Ten impenetrable particles of unequal masses

Point particles of masses 1, 6, 2, 1, 1, 2, 1, 6, 6 and 2 keep that order in a hard box of length 1. H = −Σ(1/mᵢ)∂ᵢ², and ψ vanishes at every contact, so this is a billiard in a 10-simplex. Bound its ground energy E, in units of π².

Bounds are rounded outwards (lower ones down, upper ones up). Percentages come from the printed bounds.

Equal masses m are free fermions with E = 385/m, and adding mass lowers E, so 385/6 ≤ E ≤ 385.

Let s₀, …, s₁₀ be the gaps. Their product φ is positive, and its local energy Hφ/φ, whose minimum is a lower bound (Barta), is 2/(s₀s₁) + 1/(3s₁s₂) + 1/(s₂s₃) + 2/(s₃s₄) + 2/(s₄s₅) + 1/(s₅s₆) + 2/(s₆s₇) + 1/(3s₇s₈) + 1/(3s₈s₉) + 1/(s₉s₁₀). Apply AM–GM with the weights (8, 2, 5, 5, 6, 3, 7, 2, 2, 6)/46. The resulting monomial is least at s = (8, 10, 7, 10, 11, 9, 10, 9, 4, 8, 6)/92, so π²E ≥ 8×46³/(4⁴·5⁵·6¹⁵·7¹⁴·8²⁴·9¹⁸·10³⁵·11¹¹·12¹²)^(1/46), or E ≥ 132.3.

Dropping the kinetic energy of every (k + 1)-th particle turns it into a wall that may stand anywhere. A block between walls costs e/length², and by Hölder the blocks together cost at least (Σ∛e)³. Unequal blocks are triangles and tetrahedra, certified by finite elements. Their e and all cube roots are rounded down.

k | frozen particles | blocks' masses and e | cost
1 | 1, 3, 5, 7, 9 | (6) 1/6; (1) 1; (2) 1/2; (6) 1/6; (2) 1/2 | (0.550 + 1 + 0.793 + 0.550 + 0.793)³ ≥ 50.08
1 | 2, 4, 6, 8, 10 | (1) 1; (2) 1/2; (1) 1; (1) 1; (6) 1/6 | (1 + 0.793 + 1 + 1 + 0.550)³ ≥ 81.91
2 | 1, 4, 7, 10 | (6, 2) 1.555; (1, 2) 3.643; (6, 6) 5/6 | (1.158 + 1.538 + 0.941)³ ≥ 48.10
2 | 2, 5, 8 | (1) 1; (2, 1) 3.643; (2, 1) 3.643; (6, 2) 1.555 | (1 + 1.538 + 1.538 + 1.158)³ ≥ 143.3
2 | 3, 6, 9 | (1, 6) 2.475; (1, 1) 5; (1, 6) 2.475; (2) 1/2 | (1.352 + 1.709 + 1.352 + 0.793)³ ≥ 141.0
3 | 1, 5, 9 | (6, 2, 1) 6.832; (2, 1, 6) 6.729; (2) 1/2 | (1.897 + 1.887 + 0.793)³ ≥ 95.88
3 | 2, 6, 10 | (1) 1; (2, 1, 1) 11.25; (1, 6, 6) 5.220 | (1 + 2.240 + 1.734)³ ≥ 123.0
3 | 3, 7 | (1, 6) 2.475; (1, 1, 2) 11.25; (6, 6, 2) 3.665 | (1.352 + 2.240 + 1.541)³ ≥ 135.2
3 | 4, 8 | (1, 6, 2) 7.398; (1, 2, 1) 11.72; (6, 2) 1.555 | (1.948 + 2.271 + 1.158)³ ≥ 155.4

Each particle moves in k of its k + 1 rows, so E ≥ 50.08 + 81.91 ≥ 131.9, E ≥ (48.10 + 143.3 + 141.0)/2 ≥ 166.2 and E ≥ (95.88 + 123.0 + 135.2 + 155.4)/3 ≥ 169.8. From above, try Πsᵃ, with a power a for each gap.

gap | adjacent Σ1/m | a | Σ(1/m)/(2a − 1) | mean s
s₀ | 1 | 3/2 | 1/2 | 4/43.5 = 0.092
s₁ | 1 + 1/6 = 7/6 | 3/2 | 7/12 | 4/43.5 = 0.092
s₂ | 1/6 + 1/2 = 2/3 | 5/4 | 4/9 | 3.5/43.5 = 0.080
s₃ | 1/2 + 1 = 3/2 | 7/4 | 3/5 | 4.5/43.5 = 0.103
s₄ | 1 + 1 = 2 | 7/4 | 4/5 | 4.5/43.5 = 0.103
s₅ | 1 + 1/2 = 3/2 | 7/4 | 3/5 | 4.5/43.5 = 0.103
s₆ | 1/2 + 1 = 3/2 | 7/4 | 3/5 | 4.5/43.5 = 0.103
s₇ | 1 + 1/6 = 7/6 | 3/2 | 7/12 | 4/43.5 = 0.092
s₈ | 1/6 + 1/6 = 1/3 | 1 | 1/3 | 3/43.5 = 0.069
s₉ | 1/6 + 1/2 = 2/3 | 5/4 | 4/9 | 3.5/43.5 = 0.080
s₁₀ | 1/2 | 5/4 | 1/3 | 3.5/43.5 = 0.080

With Σ(2a + 1) = 43.5 and the fourth column's sum, Dirichlet's integral gives π²E ≤ 42.5×41.5×(262/45)/4. A polynomial factor improves on it:

degree | terms | E ≤ | excess over 169.8 | time
0 | 1 | 260.2 | 53% | 7 ms
1 | 11 | 257.6 | 52% | 8 ms
2 | 66 | 236.6 | 39% | 20 ms
3 | 286 | 230.1 | 36% | 0.3 s

So 169.8 ≤ E ≤ 230.1, where the lower bound is that of k = 3. The last trial state has the mean gaps (0.089, 0.093, 0.080, 0.105, 0.114, 0.106, 0.104, 0.095, 0.064, 0.078, 0.072).